Bounds on the strength of the ¹Ag → ¹Bu line of trans-stilbene

trans-Stilbene, C₁₄H₁₂, has the SMILES C(=C/c1ccccc1)\c1ccccc1, whose order numbers its heavy atoms. It is held planar, with these (y, z) in Å and their images under (y, z) → (−y, −z): C1 (−0.45, −0.50), C3 (0.19, 1.94), C4 (1.28, 2.83), C5 (1.09, 4.21), C6 (−0.20, 4.74), C7 (−1.30, 3.87), C8 (−1.11, 2.50). Hydrogens lie on the outer bisectors, with C–H = 1.09 Å. Ĥ is the Coulomb Hamiltonian of 6 of its 14 valence π electrons (90 electrons in all are frozen) in 10 orbitals: π₅² π₆² π₇² of Hartree–Fock (RHF) in 6-31G, and the 7 virtual π combinations closest to the STO-3G space. Its rounded integrals define a finite-basis problem, not the continuum one. Energies are in mEh, with totals counted from E(RHF) = −536.949 Eh. The Fock levels are π₅ −338, π₆ −338, π₇ −272 (16% each on C1 and C2), π₈ 151 (16% each on C1 and C2), π₉ 237, π₁₀ 237, π₁₁ 245 (17% each on C3 and C9), π₁₂ 344 (23% each on C1 and C2), π₁₃ 462 (9% each on C3 and C9) and π₁₄ 488 (12% each on C3 and C9). Percentages are uncertified weights of orbitals on atoms and, below, of vectors in excitations i → a of the RHF determinant (only the largest are listed). The active orbitals are then relaxed to minimize the mean energy of the two states below (CASSCF), and keep their names.

ψ₀ is the lowest of 2500 ¹Ag states and ψ₁ the lowest of 2450 ¹Bu states (in C₂h), ω above it. Bound T = |⟨ψ₁|Σy|ψ₀⟩|, with the sum over electrons, in bohr, and this component's oscillator strength f = ⅔ωT² (ω in Eh), given sharp floors under the next level of each symmetry. The trial pairs φ₀, φ₁ start from the determinant with RHF's occupations and its best combination of single excitations (rank 0/1), and are improved by the Ritz method in their Krylov spaces. Bounds are rounded outwards. Widths are taken from the printed bounds; other table entries, intermediate steps and diagnostics use unrounded values.

As an exception, the bounds on f come from the printed ones on T and ω. The sines s₀ and s₁ and the margin e are rounded up.

ψ₁ is 92% π₇ → π₈. The second levels, rounded down and proved by untimed Cholesky factorizations, are β = 186 for ¹Ag (52% π₅ → π₈) and 186 for ¹Bu (51% π₆ → π₈). Filling the highest eigenvalues of y in these orbitals, 2.25, 1.93 and 1.45, with 6 electrons gives ‖Σy‖ ≤ 11.3.

A trial state with mean energy E and spread σ is within an angle tan θ ≤ σ/(β − E) of its target; call the resulting sines s₀ and s₁. Let t = |⟨φ₁|Σy|φ₀⟩|, and let Δ_j = √(‖Σy φ_j‖² − t²) be the size of whatever else the operator makes of φ_j. Splitting each ψ along and across its φ, Cauchy–Schwarz puts T within e = s₁Δ₀ + s₀Δ₁ + s₀s₁‖Σy‖ of t cos θ₀ cos θ₁.

At Krylov 24, tan θ₀ ≤ 0.0002961/(186 + 49.4246) and tan θ₁ ≤ 0.1807/(186 − 161.0475), so s₀ = 1.26×10⁻⁶ and s₁ = 0.00725. There t = 0.1186, Δ₀ = 2.92 (30% π₅ → π₁₁ and 23% π₆ → π₈) and Δ₁ = 2.69 (38% π₅ π₇ → π₈ π₁₁ and 16% π₆ π₇ → π₈²). So e = 0.00725×2.92 + 1.26×10⁻⁶×2.69 + 1.26×10⁻⁶×0.00725×11.3 ≈ 0.0212, and T lies between 1.0000×0.1186 − e and 0.1186 + e, in [0.097, 0.140]. Temple's corrections σ²/(β − E) are 0 and 0.00131, which put ω in [210.470, 210.473] about E₁ − E₀ = 210.4721.
trial pair | dimensions | ms | t | Δ₀ | Δ₁ | s₀ | s₁ | T | ω | f
rank 0/1 | 1/11 | 0.4 | 0.1193 | 3.34 | 2.93 | no bound, as E > β | – | – | – | –
Krylov 2 | 2/2 | 15 | 0.1172 | 3.00 | 2.74 | 0.325 | 0.960 | [0, 7.5] | [−22, 236] | ≤ 8.9
Krylov 4 | 4/4 | 24 | 0.1093 | 2.91 | 2.69 | 0.0815 | 0.532 | [0, 2.4] | [200, 213] | [0, 0.82]
Krylov 6 | 6/6 | 33 | 0.1027 | 2.92 | 2.69 | 0.0267 | 0.288 | [0, 1.2] | [208.3, 210.8] | [0, 0.21]
Krylov 8 | 8/8 | 41 | 0.09742 | 2.92 | 2.69 | 0.00876 | 0.159 | [0, 0.61] | [209.86, 210.54] | [0, 0.053]
Krylov 12 | 12/12 | 58 | 0.09658 | 2.92 | 2.69 | 0.00103 | 0.0675 | [0, 0.30] | [210.37, 210.50] | [0, 0.013]
Krylov 16 | 16/16 | 76 | 0.1085 | 2.92 | 2.69 | 0.000109 | 0.0690 | [0, 0.32] | [210.36, 210.48] | [0, 0.015]
Krylov 24 | 24/24 | 110 | 0.1186 | 2.92 | 2.69 | 1.26×10⁻⁶ | 0.00725 | [0.097, 0.140] | [210.470, 210.473] | [0.0013, 0.0028]

At Krylov 24, 99.98% of e comes from the upper state's angle alone; the upper state is 25 below its β, and the lower one 235. T's interval, of first order in the errors, is 36% of its middle wide, while ω's, of second order, is 0.0014%. This space has no diffuse or outer correlating orbitals, so the real line can lie far from the model's. The starting pair gives f = 0.00193, inside the enclosure.